Ground-state phase diagram of the Ising model on the star lattice

The infinite star lattice has sites (0,−5), (−5,0), (5,0), (3,1), (1,3), (0,5), repeated with periods (4,4) and (−4,8), with metric R² = x² + xy + y². Each site has a spin σ = ±1, and H = Σ J σᵢσⱼ, counting each pair once, with couplings labelled by symmetry class.

class | R² | example | pairs per site
1 | 3 | (5,0) to (3,1) | 1
2 | 4 | (3,1) to (1,3) | 1/2
6 | 28 | (5,0) to (−1,4) | 1

Bound the ground-state energy per site, E₀, for all real J₁, J₂ and J₆.

With spatial averages C = ⟨σᵢσⱼ⟩, the energy per site is E = J₁C₁ + (1/2)J₂C₂ + J₆C₆. An inequality that holds in every state of a small cluster can be averaged over all the cluster's symmetry images. That makes it a linear constraint on these moments in any configuration, periodic or not. Below, a, b, c, … are the values on a cluster's sites, in order, and brackets give the classes of their pairs.

On the equilateral triangle a (4,−1), b (5,0), c (3,1) [all pairs in class 1], ⟨(a+b+c)²⟩ = 3 + 6C₁ ≥ 1, as the sum is odd, so L₁ = 1 + 3C₁ ≥ 0.
On the parallelogram a (5,0), b (3,1), c (1,3), d (−1,4) [ab, cd in class 1; bc in 2; da in 6], one of a = b, b = c, c = d, d ≠ a must fail. Their failure rates obey 2(1 − C₁)/2 + (1 − C₂)/2 + (1 + C₆)/2 ≥ 1, or L₂ = 2 − 2C₁ − C₂ + C₆ ≥ 0.
On the parallelogram a (1,3), b (−1,4), c (5,0), d (3,1) [ab, cd in 1; da in 2; bc in 6], one of a = b, b = c, c = d, d ≠ a must fail. Their failure rates obey 2(1 − C₁)/2 + (1 − C₆)/2 + (1 + C₂)/2 ≥ 1, or L₃ = 2 − 2C₁ + C₂ − C₆ ≥ 0.
On the parallelogram a (3,1), b (1,3), c (−1,4), d (5,0) [bc, da in 1; ab in 2; cd in 6], one of a = b, b ≠ c, c ≠ d, d ≠ a must fail. Their failure rates obey (1 − C₂)/2 + 2(1 + C₁)/2 + (1 + C₆)/2 ≥ 1, or L₄ = 2 + 2C₁ − C₂ + C₆ ≥ 0.
On the parallelogram a (5,0), b (−1,4), c (1,3), d (3,1) [bc, da in 1; cd in 2; ab in 6], one of a = b, b ≠ c, c ≠ d, d ≠ a must fail. Their failure rates obey (1 − C₆)/2 + 2(1 + C₁)/2 + (1 + C₂)/2 ≥ 1, or L₅ = 2 + 2C₁ + C₂ − C₆ ≥ 0.
On a (3,−4), b (−3,−1), c (4,−1), d (5,0), e (3,1), f (−4,3), g (1,3), k (−3,4), l (−1,4), m (−5,5), o (0,5), add these lines, whose means follow the arrows:
  2gl + ce + de + fk + go + km + lo → 8C₁
  −(eg + kl) → −2C₂
  2(dl + gm) + ad + bm + co + fo → 8C₆
  ek − ab → 0, in a further class 5, with R² = 27
Over 2¹¹ states the least sum is −10, so L₆ = 5 + 4C₁ − C₂ + 4C₆ ≥ 0.
On the sites of L₆, add:
  2gl + ce + de + fk + go + km + lo → 8C₁
  eg + kl → 2C₂
  −(ad + bm + co + fo) − 2(dl + gm) → −8C₆
  ek − ab → 0, in class 5
Over 2¹¹ states the least sum is −10, so L₇ = 5 + 4C₁ + C₂ − 4C₆ ≥ 0.

These, with the obvious 1 + C₂ ≥ 0, 1 − C₂ ≥ 0, 1 + C₆ ≥ 0 and 1 − C₆ ≥ 0, enclose a polytope with 12 vertices. As E is linear, its least value at a vertex bounds E₀ from below.

vertex | k with Lₖ = 0 | C₁ | C₂ | C₆ | E
I | 2, 3 | 1 | 1 | 1 | (2J₁ + J₂ + 2J₆)/2
II | 2, 3 | 1 | −1 | −1 | (2J₁ − J₂ − 2J₆)/2
III | 1 | −1/3 | 1 | 1 | (3J₂ + 6J₆ − 2J₁)/6
IV | 1 | −1/3 | −1 | −1 | (−2J₁ − 3J₂ − 6J₆)/6
V | 1, 4 | −1/3 | 1 | −1/3 | (3J₂ − 2J₁ − 2J₆)/6
VI | 1, 7 | −1/3 | 1/3 | 1 | (J₂ + 6J₆ − 2J₁)/6
VII | 1, 6 | −1/3 | −1/3 | −1 | (−2J₁ − J₂ − 6J₆)/6
VIII | 1, 5 | −1/3 | −1 | 1/3 | (2J₆ − 2J₁ − 3J₂)/6
IX | 2, 4, 6 | 0 | 1 | −1 | (J₂ − 2J₆)/2
X | 3, 5, 7 | 0 | −1 | 1 | (2J₆ − J₂)/2
XI | 1, 4, 6 | −1/3 | 5/9 | −7/9 | (5J₂ − 6J₁ − 14J₆)/18
XII | 1, 5, 7 | −1/3 | −5/9 | 7/9 | (14J₆ − 6J₁ − 5J₂)/18

Periodic structures realize these:
I: σ = +1 everywhere.
II: σ = −1 only where x − y ≡ 1 mod 3 (6-site cell).
III: σ = −1 only where x + y ≡ 0 mod 2 (6-site cell).
IV: σ = −1 only where x − y ≡ 1, 2 mod 6 (6-site cell).
V: σ = −1 only where x + y ≡ 0, 5, 7 mod 8 (12-site cell).
VI: σ = −1 only where 5x + y ≡ 1, 4, 8, 11, 13, 23 mod 24 (12-site cell).
VII: σ = −1 only where x + y ≡ 0, 1, 5 mod 8 (12-site cell).
VIII: σ = −1 only where 3x + y ≡ 1, 2, 7 mod 8 (12-site cell).
IX: σ = −1 only at (0,−5), (1,−4), (3,−4), (−1,−3), (−3,−1), (3,1), (8,1), (1,3), (−3,4), (−1,4), (0,5), (0,7), with periods (8,8), (−8,16) (24-site cell).
X: σ = −1 only at (1,−4), (−3,−1), (4,−1), (−5,0), (7,0), (−9,1), (8,1), (−4,3), (1,3), (−3,4), (−5,5), (0,5), with periods (8,8), (−8,16) (24-site cell).
XI: σ = −1 only where x + y ≡ 0, 1, 3, 5, 7, 8, 11, 16, 21 mod 24 (36-site cell).
XII: σ = −1 only where 7x + y ≡ 1, 2, 3, 5, 9, 10, 18, 19, 23 mod 24 (36-site cell).

As all 12 are realized, the bound is always exact. A realized vertex is a ground state wherever no adjacent vertex (in brackets) is lower, for example:
VI: J₂ ≥ 0 (III), J₁ ≥ 2J₂ (X), 2J₂ + J₆ ≤ 0 (XII).
VII: J₂ ≤ 0 (IV), J₁ + 2J₂ ≥ 0 (IX), 2J₂ + J₆ ≥ 0 (XI).
VIII: J₆ ≤ 0 (IV), J₁ + 2J₆ ≥ 0 (X), J₂ + 2J₆ ≥ 0 (XII).
IX: J₁ + 2J₆ ≥ 0 (I), J₁ ≥ J₂ (II), 2J₆ ≥ J₁ (V), J₁ + 2J₂ ≤ 0 (VII), 2J₆ ≥ 3J₁ + 2J₂ (XI).
X: J₁ + J₂ ≥ 0 (I), J₁ ≥ 2J₆ (II), 2J₂ ≥ J₁ (VI), J₁ + 2J₆ ≤ 0 (VIII), 2J₂ ≥ 3J₁ + 2J₆ (XII).
XI: J₂ + 2J₆ ≥ 0 (V), 2J₂ + J₆ ≤ 0 (VII), 3J₁ + 2J₂ ≥ 2J₆ (IX).
XII: 2J₂ + J₆ ≥ 0 (VI), J₂ + 2J₆ ≤ 0 (VIII), 3J₁ + 2J₆ ≥ 2J₂ (X).

The last table starts from the box in which each moment has its own range, and admits the Lₖ by cluster size. It counts the region's vertices and those that a structure realizes. The searches whose results were kept took 0.4 s.

inequalities | vertices | realized | relative volume
none | 8 | 2 | 2.03
up to 3 sites | 8 | 4 | 1.36
up to 4 sites | 10 | 8 | 1.004
up to 11 sites | 12 | 12 | 1.000